A sum of squares for eight Majorana fermions with eight couplings

The γᵢ are Hermitian, with γᵢγⱼ + γⱼγᵢ = 2δᵢⱼ, and act on 16 states, of both fermion parities. A string is a Hermitian product such as iγ₁γ₂, and squares to 1. Enclose the lowest eigenvalue E₀ of
  (a) H = −3iγ₂γ₅ + 3γ₁γ₂γ₃γ₄ + 3γ₁γ₃γ₅γ₇ − 3γ₁γ₃γ₇γ₈ − 2γ₁γ₄γ₆γ₇ − 2γ₂γ₄γ₅γ₈ + 3γ₃γ₄γ₅γ₆ + 3γ₃γ₄γ₅γ₈
  (b) H = −4iγ₂γ₅ − 4γ₁γ₂γ₃γ₄ − 4γ₁γ₃γ₅γ₇ − γ₁γ₃γ₇γ₈ − 4γ₁γ₄γ₆γ₇ − 2γ₂γ₄γ₅γ₈ + γ₃γ₄γ₅γ₆ − γ₃γ₄γ₅γ₈

Bounds are rounded outwards (lower ones down, upper ones up). Unless stated otherwise, percentages come from the rounded numbers as printed.

(a) Giving each term its own lowest eigenvalue, E₀ ≥ −22. The aim is to write the energy as a constant plus squares A†A, whose means cannot be negative. Take
  A₁ = 3 − 10iγ₂γ₅ + 2γ₁γ₄γ₆γ₇ + 9iγ₁γ₃γ₄γ₅
    A₁†A₁ = 194 − 60iγ₂γ₅ + 12γ₁γ₄γ₆γ₇ + 40iγ₁γ₂γ₄γ₅γ₆γ₇ + 180γ₁γ₂γ₃γ₄
  A₂ = 6γ₂γ₄γ₅γ₈ + 3γ₂γ₃ − 2iγ₄γ₈ − 3γ₂γ₃γ₆γ₈ − 2γ₁γ₂γ₅γ₆γ₇γ₈
    A₂†A₂ = 62 + 36γ₃γ₄γ₅γ₈ − 24iγ₂γ₅ + 36γ₃γ₄γ₅γ₆ − 24γ₁γ₄γ₆γ₇ − 8iγ₁γ₂γ₄γ₅γ₆γ₇ − 12γ₁γ₃γ₅γ₇
  A₃ = 5γ₁γ₄γ₆γ₇ + 4γ₃γ₄γ₅γ₆ − 3γ₃γ₄γ₆γ₈ + 2γ₁γ₂γ₅γ₆γ₇γ₈
    A₃†A₃ = 54 + 40γ₁γ₃γ₅γ₇ − 30γ₁γ₃γ₇γ₈ − 20γ₂γ₄γ₅γ₈
Let W = A₁†A₁ + 5A₂†A₂ + 6A₃†A₃, and compare it with the energy term by term:
operator | coefficient in W | in 60H
iγ₂γ₅ | −60 + 5·(−24) = −180 | −180
γ₁γ₂γ₃γ₄ | 180 | 180
γ₁γ₃γ₅γ₇ | 5·(−12) + 6·40 = 180 | 180
γ₁γ₃γ₇γ₈ | 6·(−30) = −180 | −180
γ₁γ₄γ₆γ₇ | 12 + 5·(−24) = −108 | −120
γ₂γ₄γ₅γ₈ | 6·(−20) = −120 | −120
γ₃γ₄γ₅γ₆ | 5·36 = 180 | 180
γ₃γ₄γ₅γ₈ | 5·36 = 180 | 180
iγ₁γ₂γ₄γ₅γ₆γ₇ | 40 + 5·(−8) = 0 | 0
1 | 194 + 5·62 + 6·54 = 828 | 0
So 60H = W − 828 − 12γ₁γ₄γ₆γ₇. As ⟨W⟩ ≥ 0 and no string's mean exceeds 1 in size, E₀ ≥ (−828 − 12)/60 = −14.

For an upper bound, start from the uniform mixture with γ₁γ₂γ₃γ₄ = γ₃γ₄γ₅γ₆ = γ₁γ₃γ₅γ₇ = −1. With c = cos θ and s = sin θ, U = exp(iθG/2) has U†PU = cP + i·sPG if P anticommutes with G. Apply U in turn for
  G = iγ₆γ₈, c₁ = 15/17, s₁ = 8/17
  G = iγ₅γ₈, c₂ = 15/17, s₂ = 8/17
  G = γ₁γ₃γ₄γ₅, c₃ = 24/25, s₃ = 7/25
  G = iγ₁γ₂γ₃γ₄γ₇γ₈, c₄ = 24/25, s₄ = −7/25
Only products of the fixed strings have nonzero means in the starting state, so ⟨iγ₂γ₅⟩ = s₃c₄ = 168/625, ⟨γ₁γ₂γ₃γ₄⟩ = −c₃ = −24/25, ⟨γ₁γ₃γ₅γ₇⟩ = −c₂c₃c₄ = −1728/2125, ⟨γ₁γ₃γ₇γ₈⟩ = s₂ = 8/17, ⟨γ₁γ₄γ₆γ₇⟩ = c₁c₄ = 72/85, ⟨γ₂γ₄γ₅γ₈⟩ = −c₂c₃s₄ = 504/2125, ⟨γ₃γ₄γ₅γ₆⟩ = −c₁c₂c₃ = −216/289, ⟨γ₃γ₄γ₅γ₈⟩ = −s₁c₃c₄ = −4608/10625. This gives ⟨H⟩ = −3·(168/625) + 3·(−24/25) + 3·(−1728/2125) − 3·(8/17) − 2·(72/85) − 2·(504/2125) + 3·(−216/289) + 3·(−4608/10625) ≤ −13.2494.

Hence −14 ≤ E₀ ≤ −13.2494, a gap of 5.7% of the trial energy's depth below the spectrum's mean (at 0). Numerically (uncertified) E₀ ≈ −13.6547, so the upper bound has 54% of the slack. Of the unrounded lower bound's slack in the ground state, in shares rounded to add up, the squares in turn hold 20%, 31%, 34%, and the leftover terms 15%.

(b) Term by term, E₀ ≥ −21. Take
  A₁ = 5 − 10iγ₂γ₅ + γ₅γ₈ − 8iγ₁γ₃γ₄γ₅ − γ₁γ₂γ₃γ₄γ₇γ₈
    A₁†A₁ = 191 − 100iγ₂γ₅ − 20iγ₂γ₈ − 160γ₁γ₂γ₃γ₄ − 20iγ₁γ₃γ₄γ₅γ₇γ₈
  A₂ = 10 − 8γ₁γ₄γ₆γ₇ − 2γ₂γ₄γ₅γ₈ − 3γ₃γ₄γ₅γ₈ − γ₃γ₄γ₆γ₈
    A₂² = 178 − 160γ₁γ₄γ₆γ₇ − 40γ₂γ₄γ₅γ₈ − 60γ₃γ₄γ₅γ₈ − 20γ₃γ₄γ₆γ₈ + 16γ₁γ₃γ₇γ₈ + 4γ₂γ₃γ₅γ₆
  A₃ = 2 − 8γ₁γ₄γ₆γ₇ + 6γ₃γ₄γ₅γ₆ + 3iγ₂γ₃γ₄γ₆ + 2γ₃γ₄γ₆γ₈ − 2γ₁γ₂γ₅γ₆γ₇γ₈
    A₃†A₃ = 121 − 32γ₁γ₄γ₆γ₇ + 24γ₃γ₄γ₅γ₆ + 8γ₃γ₄γ₆γ₈ − 96γ₁γ₃γ₅γ₇ − 32γ₁γ₃γ₇γ₈ − 32γ₂γ₄γ₅γ₈ − 36iγ₂γ₅ + 12iγ₂γ₈ + 12iγ₁γ₃γ₄γ₅γ₇γ₈
Let W = 3A₁†A₁ + 2A₂² + 5A₃†A₃:
operator | in W | in 120H
iγ₂γ₅ | 3·(−100) + 5·(−36) = −480 | −480
γ₁γ₂γ₃γ₄ | 3·(−160) = −480 | −480
γ₁γ₃γ₅γ₇ | 5·(−96) = −480 | −480
γ₁γ₃γ₇γ₈ | 2·16 + 5·(−32) = −128 | −120
γ₁γ₄γ₆γ₇ | 2·(−160) + 5·(−32) = −480 | −480
γ₂γ₄γ₅γ₈ | 2·(−40) + 5·(−32) = −240 | −240
γ₃γ₄γ₅γ₆ | 5·24 = 120 | 120
γ₃γ₄γ₅γ₈ | 2·(−60) = −120 | −120
iγ₂γ₈ | 3·(−20) + 5·12 = 0 | 0
iγ₁γ₃γ₄γ₅γ₇γ₈ | 3·(−20) + 5·12 = 0 | 0
γ₃γ₄γ₆γ₈ | 2·(−20) + 5·8 = 0 | 0
γ₂γ₃γ₅γ₆ | 2·4 = 8 | 0
1 | 3·191 + 2·178 + 5·121 = 1534 | 0
So 120H = W − 1534 + 8γ₁γ₃γ₇γ₈ − 8γ₂γ₃γ₅γ₆. Thus E₀ ≥ (−1534 − 8 − 8)/120 = −155/12 ≥ −12.9167.

For an upper bound, start from the uniform mixture with γ₁γ₂γ₃γ₄ = γ₁γ₃γ₅γ₇ = γ₁γ₄γ₆γ₇ = 1. Apply U in turn for
  G = γ₁γ₂γ₃γ₇, c₁ = 15/17, s₁ = −8/17
  G = iγ₁γ₂γ₅γ₆γ₇γ₈, c₂ = 24/25, s₂ = −7/25
Then ⟨iγ₂γ₅⟩ = −s₁ = 8/17, ⟨γ₁γ₂γ₃γ₄⟩ = ⟨γ₃γ₄γ₅γ₆⟩ = c₁ = 15/17, ⟨γ₁γ₃γ₅γ₇⟩ = c₁c₂ = 72/85, ⟨γ₁γ₃γ₇γ₈⟩ = ⟨γ₃γ₄γ₅γ₈⟩ = 0, ⟨γ₁γ₄γ₆γ₇⟩ = c₂ = 24/25, ⟨γ₂γ₄γ₅γ₈⟩ = −s₂ = 7/25. This gives ⟨H⟩ = −4·(8/17) − 4·(15/17) − 4·(72/85) − 4·(24/25) − 2·(7/25) + 15/17 = −1047/85 ≤ −12.3176.

Hence −12.9167 ≤ E₀ ≤ −12.3176, a gap of 4.9% of the trial energy's depth below the spectrum's mean (at 0). Numerically E₀ ≈ −12.7179, so the upper bound has 67% of the slack. The squares hold 4%, 19%, 9%, and the leftover terms 68%.